The Ising ferromagnet in a field on the body-centred cubic lattice, from its Lee–Yang zeros

The infinite body-centred cubic lattice has a site at each integer (r₁,r₂,r₃). Bonds join sites that differ by (1,0,0), (0,1,0), (0,0,1) or (1,1,1). Relative to all spins up, each bond of unlike spins has weight u = e^(−2βJ) = 4/5, and each down spin z = e^(−2βh) = 1/3. Bound p = lim (ln Z)/N per site.

Bounds are rounded outwards (lower ones down, upper ones up), and the table's gaps come from the printed numbers.

By Lee and Yang all zeros lie at z = e^(iθ), so p is the mean of g(x) = ½ ln(4/9 + (1/3)x) over x = 2 − 2cos θ in [0, 4], and g's derivatives alternate in sign. The cluster expansion p = Σ bₖzᵏ gives cₖ = ⟨cos kθ⟩ = −k bₖ, and then ⟨x⟩ = 2 − 2c₁, ⟨x²⟩ = 6 − 8c₁ + 2c₂, and so on.

A cell has one site of coordination 8, four bonds, no triangles and twelve four-rings. Expanding the density of down spins on Weitz's tree of self-avoiding walks gives:
b₁ = u⁸, so c₁ ≈ −0.1678
b₂ = 4u¹⁴ − (9/2)u¹⁶, so c₂ ≈ −0.09852
b₃ = 28u²⁰ − 64u²² + (109/3)u²⁴, so c₃ ≈ −0.06648
b₄ = 12u²⁴ + 204u²⁶ − 798u²⁸ + 948u³⁰ − (1465/4)u³², so c₄ ≈ −0.05223
b₅ = 12u²⁸ + 216u³⁰ + 1262u³² − 9072u³⁴ + 17592u³⁶ − 14184u³⁸ + (20871/5)u⁴⁰, so c₅ ≈ −0.04145
b₆ = 27u³² + 312u³⁴ + 2368u³⁶ + 4312u³⁸ − 92992u⁴⁰ + (825064/3)u⁴² − 353640u⁴⁴ + 216036u⁴⁶ − (102889/2)u⁴⁸, so c₆ ≈ −0.03363

For k = 0, 1, …, the moments mₖ = ⟨xᵏ⟩ begin 1, 912322/390625, then about 7.14514, 23.9839, 84.2328, 303.842. The means of (4 − x)xᵏ begin 650178/390625, then about 2.19703, 4.59665, 11.7029, 33.0892. These means, and the rules and series below, use the unrounded cₖ.

A Gauss, Radau or Lobatto rule replaces the spectrum by a few weighted nodes with the same moments up to order K, fixing none, one or both ends of x's range as nodes. The others are the roots of a polynomial that is orthogonal under the weight which vanishes at those ends. The rule integrates a Hermite interpolant of g, whose remainder has one sign, so rules with a node at 0 give lower bounds and the others upper bounds.
K = 1: Lobatto gives 0.4161 g(0) + 0.5839 g(4) ≈ −0.169 + 0.168, so p ≥ −0.001.
   Gauss gives g(2.336), so p ≤ 0.101.
K = 2: Radau gives 0.2366 g(0) + 0.76342 g(3.0593) ≈ −0.0959 + 0.1456, so p ≥ 0.049.
   Radau gives 0.6211 g(1.320) + 0.3789 g(4) ≈ −0.038 + 0.109, so p ≤ 0.071.
K = 3: Lobatto gives 0.1536 g(0) + 0.5504 g(2.092) + 0.29598 g(4) ≈ −0.0623 + 0.0365 + 0.0851, so p ≥ 0.0593.
   Gauss, from the roots of x² − 4.3162735x + 2.9357032, gives 0.43240 g(0.84594) + 0.5675996 g(3.470330) ≈ −0.069102 + 0.133603, so p ≤ 0.0646.
K = 4: Radau, from the roots of x² − 5.1105x + 5.3656, gives 0.10714 g(0) + 0.42138 g(1.4765) + 0.4715 g(3.634) ≈ −0.04344 − 0.01380 + 0.11888, so p ≥ 0.0616.
   Radau, from the roots of x² − 3.3216x + 1.6227, gives 0.3226 g(0.5952) + 0.44444 g(2.7264) + 0.23295 g(4) ≈ −0.07127 + 0.06722 + 0.06702, so p ≤ 0.0630.

Gaps are relative to the last row's midpoint, p ≈ 0.0624.
K | p ≥ | p ≤ | gap/p
5 | 0.06221 | 0.06258 | 0.59%
6 | 0.06236 | 0.06247 | 0.18%
These rules and 6 exact moments took 1 s. Up to K = 1 the lower rules don't beat the trivial p ≥ 0. The cluster expansion begins with about 0.05592 + 0.005473 + 0.0008208 + 0.0001612 ≈ 0.06238. Over a range of z, until the bounds grow wide, K = 6 gives:
z | p ≥ | p ≤
1/10 | 0.017293 | 0.017294
1/4 | 0.045420 | 0.045435
1/3 | 0.06236 | 0.06247
1/2 | 0.0992 | 0.1008
3/4 | 0.155 | 0.177

The magnetization is M = ⟨(8/9)/(4/9 + (1/3)x)⟩. That function's derivatives have the opposite signs, so the K = 6 rules swap sides and give 0.8590 ≤ M ≤ 0.8604. Using only |cₖ| ≤ 1 beyond order 6 would leave a gap of 0.00018 in p, 1.6 times the one in the row K = 6.